Forces and potentials from energy bounds for ¹Σ⁺ and ³Σ⁺ in BeLiH⁶⁺ (line with spacings R and 3R/2, R = 1 bohr)

Two electrons move in the continuum around fixed nuclei: H, Li and Be lie on a line in that order, with spacings R and 3R/2, where R = 1. In atomic units Ĥ = h₁ + h₂ + 1/r₁₂, with h = −∇²/2 − 1/r_H − 3/r_Li − 4/r_Be. Energies omit the nuclear repulsion, 3/1 + 12/1.5 + 4/2.5 = 12.6. The point group is C∞v, of whose rotations about the z axis only multiples of 45° are used to sort the states. In each of the sectors ¹Σ⁺ (totally symmetric) and ³Σ⁺, the levels are E₀ ≤ E₁ ≤ …, with each multiplet counted once. What does an enclosure of E₀ prove about the exact state?

Bounds are rounded outwards (lower ones and ρ down, upper ones up), and the factor 2λ + 2c − s is rounded up. Relative widths come from the printed numbers.

Certified lower bounds on the levels of h include −10.436 (1σ), −8.144 (2σ), −4.557 (3σ) and −3.825 (4σ). Their sums bound the levels of Ĥ, as the repulsion is positive. Bazley's projection, 1/r₁₂ ≥ (Q r₁₂ Q)⁻¹ with Q spanned by the pairs of 31 orbitals, restores part of it:

sector | some low configurations without repulsion | Bazley's E₀ ≥ | Bazley's E₁ ≥
¹Σ⁺ | (1σ)² −20.872, 1σ 2σ −18.580, (2σ)² −16.288 | −18.814 | −17.805
³Σ⁺ | 1σ 2σ −18.580, 1σ 3σ −14.993, 1σ 4σ −14.261 | −17.901 | −14.251

A normalized ψ of K correlated Gaussians has λ = ⟨Ĥ⟩ and r = (Ĥ − λ)ψ. Even with half its kinetic energy, h is certified to stay above −22. So with T the electrons' kinetic energy and any s > 0, Ĥ + c ≥ (T + s)/2 for c = 44 + s/2. Given ρ ≤ E₁ and μ ≥ ⟨r|(Ĥ + c)⁻¹|r⟩, the weighted Temple inequality bounds λ − E₀ by ε = μ(ρ + c)/(ρ − λ). Where Bazley's bound on E₀ is closer, ε is the distance to that. The part χ of ψ orthogonal to the exact state lies above ρ and has ⟨χ|Ĥ − E₀|χ⟩ ≤ ε, so ‖χ‖² ≤ b = ε/(ρ − λ) and ⟨χ|T|χ⟩ ≤ τ = 2ε + (2λ + 2c − s)b. By hydrogen's inequality ⟨χ|1/r|χ⟩ ≤ ‖χ‖‖∇χ‖, its 1/r₁₂ is at most √(bτ), and its Σ1/r over both electrons twice that. For an operator A ≥ 0, √⟨A⟩ obeys the triangle inequality, so the exact mean lies between the two values (√⟨ψ|A|ψ⟩ ± √⟨χ|A|χ⟩)², once the larger is divided by 1 − b. Each step is rounded outwards, with μ covering the rounding of λ, and each ± has one more unit in its last digit for the rounding of the root before it.

¹Σ⁺ has ρ = −17.805, s = 10 and c = 49. Some smaller bases give:

K | λ | μ | ε | b | τ | √(T in ψ) ± √τ | exact T
64 | −18.6214 | 0.000430 | 0.0165 | 0.0203 | 1.07 | 3.59 ± 1.05 | [6, 22]
128 | −18.62162 | 3.10×10⁻⁵ | 0.00119 | 0.00146 | 0.0765 | 3.590 ± 0.278 | [10.9, 15.0]

At K = 256 (21 s), λ = −18.621634 and μ = 3.18×10⁻⁶. Rounding up, ε = 0.000122, b = 0.000122/0.816634 = 0.000150, τ = 2·0.000122 + 50.76·0.000150 = 0.00786 and √(bτ) = 0.00109.

A | mean in ψ | its root ± √(bound in χ) | exact mean | relative width
T | 12.88554 | 3.5896 ± 0.0888 | [12.2, 13.6] | 11%
1/r₁₂ | 1.92180 | 1.3863 ± 0.0332 | [1.83, 2.02] | 9.9%
Σ1/r_H | 0.89569 | 0.9464 ± 0.0468 | [0.80, 0.99] | 21%
Σ1/r_Li | 1.72202 | 1.3123 ± 0.0468 | [1.60, 1.85] | 15%
Σ1/r_Be | 6.84181 | 2.6157 ± 0.0468 | [6.59, 7.09] | 7.3%

³Σ⁺ has ρ = −14.251, s = 10 and c = 49. Some smaller bases give:

K | λ | μ | ε | b | τ | √(T in ψ) ± √τ | exact T
32 | −17.8843 | 0.00294 | 0.0167 | 0.00460 | 0.274 | 3.564 ± 0.525 | [9.2, 16.8]
64 | −17.88552 | 0.000315 | 0.00302 | 0.000831 | 0.0495 | 3.564 ± 0.224 | [11.1, 14.4]
128 | −17.885642 | 2.29×10⁻⁵ | 0.000219 | 6.03×10⁻⁵ | 0.00359 | 3.5640 ± 0.0601 | [12.27, 13.14]

At K = 256 (21 s), λ = −17.8856502 and μ = 3.04×10⁻⁶. Rounding up, ε = 0.0000291, b = 0.0000291/3.6346502 = 8.01×10⁻⁶, τ = 2·0.0000291 + 52.23·8.01×10⁻⁶ = 0.000477 and √(bτ) = 6.19×10⁻⁵.

A | mean in ψ | its root ± √(bound in χ) | exact mean | relative width
T | 12.70217 | 3.5640 ± 0.0220 | [12.54, 12.86] | 2.5%
1/r₁₂ | 0.676567 | 0.82254 ± 0.00788 | [0.663, 0.690] | 4.0%
Σ1/r_H | 1.40414 | 1.1850 ± 0.0113 | [1.377, 1.432] | 3.9%
Σ1/r_Li | 3.70717 | 1.9254 ± 0.0113 | [3.663, 3.751] | 2.4%
Σ1/r_Be | 4.68468 | 2.1644 ± 0.0113 | [4.635, 4.734] | 2.1%

The total energy E is E₀ ∈ [λ − ε, λ] plus the centres' own 12.6. The virial theorem gives the force on a uniform stretch, −R dE/dR = E + ⟨T⟩:

state | E | E + ⟨T⟩ | dE/dR | the frame tends to
¹Σ⁺ | [−6.0218, −6.0216] | [6.1782, 7.5784] | [−7.6, −6.1] | expand
³Σ⁺ | [−5.2857, −5.2856] | [7.2543, 7.5744] | [−7.58, −7.25] | expand

The exact means are ordered (with overlapping ones in braces) as follows.
T: {¹Σ⁺, ³Σ⁺}
1/r₁₂: ³Σ⁺ < ¹Σ⁺
Σ1/r_H: ¹Σ⁺ < ³Σ⁺
Σ1/r_Li: ¹Σ⁺ < ³Σ⁺
Σ1/r_Be: ³Σ⁺ < ¹Σ⁺